The kinetic energy of ClBS from density matrices under an energy cap

ClBS is linear, in the order Cl–B–S along z. It has Cl–B = 1.69 Å and B–S = 1.62 Å. Ĥ is the Coulomb Hamiltonian of 10 electrons (28 more are frozen) in 9 orbitals: 3π⁴ 11σ² 4π⁴ of Hartree–Fock (RHF) in cc-pVDZ, and the 4 virtual combinations closest to the STO-3G space. Its rounded integrals define a finite-basis problem, not the continuum one. Energies are in mEh, with totals counted from E(RHF) = −881.786 Eh. The Fock levels are 3π −546 (86% on Cl), 11σ −529 (73% on S), 4π −394 (75% on S), 5π 201 (72% on B), 12σ 311 (56% on B) and 13σ 741 (53% on B). Percentages are uncertified weights of orbitals on atoms and, below, of vectors in excitations i → a of the RHF determinant (only the largest are listed).

ψ is the lowest of 1386 ¹A₁ states (in C₂v), and A is the kinetic energy, ½Σp² over the 10 active electrons (in Eh). Operators are projected on these states. Enclose ⟨A⟩ in ψ by semidefinite programs over the 504 elements of the one- and two-electron density matrices, given the electron number N, the spin S and an upper bound U on the energy. Bounds are rounded outwards. Widths are taken from the printed bounds; other table entries, intermediate steps and diagnostics use unrounded values.

The one-electron matrix of A has the rounded eigenvalues 0.93 (×2), 1.85, 2.03 (×2), 2.64 (×2), 3.21, 3.88. Filling the unrounded ones from either end with 5 pairs gives A₋ = 15.5 ≤ A ≤ A₊ = 28.9. Shell by shell, RHF gives 4×2.060 (3π) + 2×1.969 (11σ) + 4×1.578 (4π) ≈ 18.49. Every state has ⟨O†O⟩ ≥ 0 for O ~ aa (D), a†a† (Q) and a†a (G), and ⟨O†O + OO†⟩ ≥ 0 for aaa (T1) and a†aa (T2). For O ~ a†a that keep its spin and spatial symmetry, the eigenstate ψ also obeys 9 Brillouin equations ⟨[Ĥ, O]⟩ = 0 (B) and, being the lowest, stability, ⟨[O†, [Ĥ, O]]⟩ ≥ 0 (St). So ⟨A⟩ lies between the extremes of A over all density matrices that pass these tests and have ⟨Ĥ⟩ ≤ U; no gap is needed. With U = −52.09, from full CI, verified dual solutions give these intervals, whose widths are in units of 0.0298, the distance from RHF's 18.4904 to the uncertified true 18.4606:
conditions | largest block | seconds | energy ≥ | ⟨A⟩ | width
D and occupations ≤ 2 | 18 | 0.63 | −4797 | [15.5, 28.9] | 450
DQ | 18 | 0.96 | −295 | [17.0, 22.0] | 170
DQG | 27 | 2.2 | −56.8 | [18.21, 18.70] | 16
DQG + B | 27 | 1.9 | −56.8 | [18.40, 18.53] | 4.4
DQG + T1 + T2 | 189 | 78 | −52.31 | [18.40, 18.52] | 4.0
DQG + T1 + T2 + B | 189 | 85 | −52.31 | [18.449, 18.474] | 0.84

B removes 73% of the DQG width. It cannot raise the energy bound, since the relaxed set is closed under orbital rotations. T1 and T2 take the distance from that bound to U from 4.71 to 0.22, for which a square-root law predicts a width of 0.49×√(0.22/4.71) ≈ 0.11; it is 0.12. Keeping occupations between 0 and 2, DQG + B gives [18.38, 18.57] without D, [18.36, 18.56] without Q and [17.7, 21.9] without G.

On states of this N and S, with the squares O†O sorted by O's spin, the DQG certificates read, with rounded multipliers, A − 18.21 ⪰ 0.0251(U − Ĥ) + squares, whose mean in ψ includes 71% from singlet G, 9.0% from triplet G and 8.2% from triplet Q; and 18.70 − A ⪰ 0.0270(U − Ĥ) + squares, whose mean in ψ includes 61% from singlet G, 14% from triplet G and 9.7% from singlet Q. DQG's extreme one-electron density matrices (uncertified) differ most in:
element | of A | at the minimum | in ψ | at the maximum
3π–5π | 0.62 | −0.088 | −0.015 | 0.042
4π–5π | 0.44 | −0.069 | −0.037 | 0.0003
11σ–12σ | 0.01 | −0.010 | 0.001 | 0.023
11σ–13σ | 0.47 | −0.001 | 0.012 | 0.025
The minimum has |⟨[Ĥ, O]⟩| = 95 for the rotation of 3π into 5π, and a violated doublet T2 condition, led by a†(5π) a(4π) a(12σ). The maximum has |⟨[Ĥ, O]⟩| = 90 for the rotation of 3π into 5π, and a violated doublet T2 condition, led by a†(5π) a(4π) a(13σ).

Looser caps give these intervals, beside the extremes over genuine states under the same cap:
cap U | all ¹A₁ states (uncertified) | DQG | DQG + B | DQG + B + St
none | – | [15.5, 28.9] | [17.5, 27.2] | [17.9, 26.6]
0 (RHF) | [17.7, 19.3] | [17.6, 19.4] | [18.28, 18.83] | [18.28, 18.83]
−48.5 (CISD) | [18.25, 18.68] | [18.13, 18.79] | [18.38, 18.56] | [18.38, 18.56]
−52.09 (full CI) | [18.452, 18.469] | [18.21, 18.70] | [18.40, 18.53] | [18.40, 18.53]

Under the RHF and CISD caps, DQG + B gives a narrower interval than perfect knowledge of which density matrices belong to states would. With no cap, B and St leave 65% of DQG's interval, and B alone 72%. The RHF value, 18.4904, is first excluded by DQG + T1 + T2 + B, and that proves that correlation in this space lowers ⟨A⟩ by 0.016 to 0.042 Eh.